Grand potential of free fermions on the cubic lattice with axial second neighbours at T = 1/2

The infinite cubic lattice with axial second neighbours has a site at each integer (r₁,r₂,r₃). Bonds join sites that differ by (1,0,0), (0,1,0), (0,0,1) or (2,0,0). Spinless fermions hop with the one-particle matrix h, whose elements are −1 on every bond, with site energies 1 measured from the chemical potential. With Boltzmann's constant 1, bound W = 1/2 − T ln 2 − Ω, where Ω is the grand potential per site.

Bounds are rounded outwards (lower ones down, upper ones up), and the gaps between them come from the printed numbers.

Over h's eigenvalues ε, Ω = ⟨ε⟩/2 − T⟨ln 2cosh(ε/2T)⟩. So W is the mean of g(x) = (1/2) ln cosh(√x) over the spectrum of x = h². As a sum of T ln(1 + x/ν²) over Matsubara frequencies ν, g has derivatives of alternating sign. The largest absolute row sum of h is 9, so x ≤ 81.

Summing the squares in a row of hᵏ gives the diagonal of h²ᵏ.
h²: 9×1² = 9; h⁴: 9² + 26×2² + 8×1² = 193; h⁶: 4×24² + 2×21² + 19² + 2×18² + 28×6² + 46×3² + 2×2² + 6×1² = 5631; h⁸: 193² + 4×84² + 8×72² + 2×68² + 4×64² + 8×60² + 4×46² + 2×36² + 2×35² + 8×24² + 72×12² + 8×8² + 20×6² + 40×4² + 2×2² + 6×1² = 191745.

For k = 0, 1, …, the moments mₖ = ⟨xᵏ⟩ begin 1, 9, 193, 5631, 191745, 7149889, 282909991, 11671646247. The means of (81 − x)xᵏ begin 72, 536, 10002, 264366, 8381456, 296231018.

A Gauss, Radau or Lobatto rule replaces the spectrum by a few weighted nodes with the same moments up to order K, fixing none, one or both ends of x's range as nodes. The others are the roots of a polynomial that is orthogonal under the weight which vanishes at those ends. The rule integrates a Hermite interpolant of g, whose remainder has one sign, so rules with a node at 0 give lower bounds and the others upper bounds.
K = 1: Lobatto gives (8/9) g(0) + (1/9) g(81), so W ≥ 0.461.
   Gauss gives g(9), so W ≤ 1.155.
K = 2: Radau gives (112/193) g(0) + (81/193) g(193/9), so W ≥ 0.826.
   Radau gives (324/331) g(67/9) + (7/331) g(81) ≈ 0.99821 + 0.08784, so W ≤ 1.087.
K = 3: Lobatto gives 0.53427 g(0) + 0.460765 g(5001/268) + 0.0049621 g(81) ≈ 0 + 0.8356 + 0.0206, so W ≥ 0.856.
   Gauss, from the roots of 56x² − 1947x + 6715, gives 0.8105 g(3.882) + 0.1895 g(30.89) ≈ 0.5254 + 0.4609, so W ≤ 0.987.
K = 4: Radau, from the roots of 6715x² − 319461x + 2649312, gives 0.4039 g(0) + 0.49587 g(10.699) + 0.1002 g(36.87) ≈ 0 + 0.639 + 0.269, so W ≥ 0.908.
   Radau, from the roots of 108212x² − 3418320x + 10415043, gives 0.77703 g(3.4163) + 0.221764 g(28.1728) + 0.001206 g(81) ≈ 0.45832 + 0.51169 + 0.00501, so W ≤ 0.976.
K = 5: Lobatto, from the roots of x² − 44.37x + 334.7, gives 0.3806 g(0) + 0.4991 g(9.636) + 0.1200 g(34.73) + 0.0003006 g(81) ≈ 0 + 0.602 + 0.312 + 0.001, so W ≥ 0.915.
   Gauss, from the roots of 535079x³ − 32439217x² + 453900507x − 837365531, gives 0.6480 g(2.169) + 0.29296 g(17.70) + 0.059085 g(40.75) ≈ 0.2692 + 0.5148 + 0.1681, so W ≤ 0.953.

Gaps are relative to the last row's midpoint, W ≈ 0.937, and some odd K are skipped.
K | W ≥ | W ≤ | gap/W
6 | 0.928 | 0.949 | 2.2%
7 | 0.930 | 0.943 | 1.4%
8 | 0.9341 | 0.9411 | 0.75%
10 | 0.9360 | 0.9385 | 0.27%
12 | 0.93672 | 0.93761 | 0.095%
14 | 0.93696 | 0.93729 | 0.035%
These rules and 14 exact moments took 0.2 s. The high-temperature series begins 9/4 − 193/24 + 1877/30 − 72437/112 ≈ −590.0, with growing terms. At K = 8, knowing only x ≤ 162 gives W ≤ 0.9416, and having no ceiling W ≤ 0.9421, which multiply the gap by 1.1 and 1.1.

The derivatives of ½√x tanh(√x/2T) and of √x alternate too. At K = 14, the first gives the energy −0.6905 ≤ ⟨H − μN⟩ ≤ −0.6882 per site, hence for the entropy s = (⟨H − μN⟩ − Ω)/T, 0.1860 ≤ s ≤ 0.1914. The second gives −0.746 ≤ Ω ≤ −0.717 at T = 0.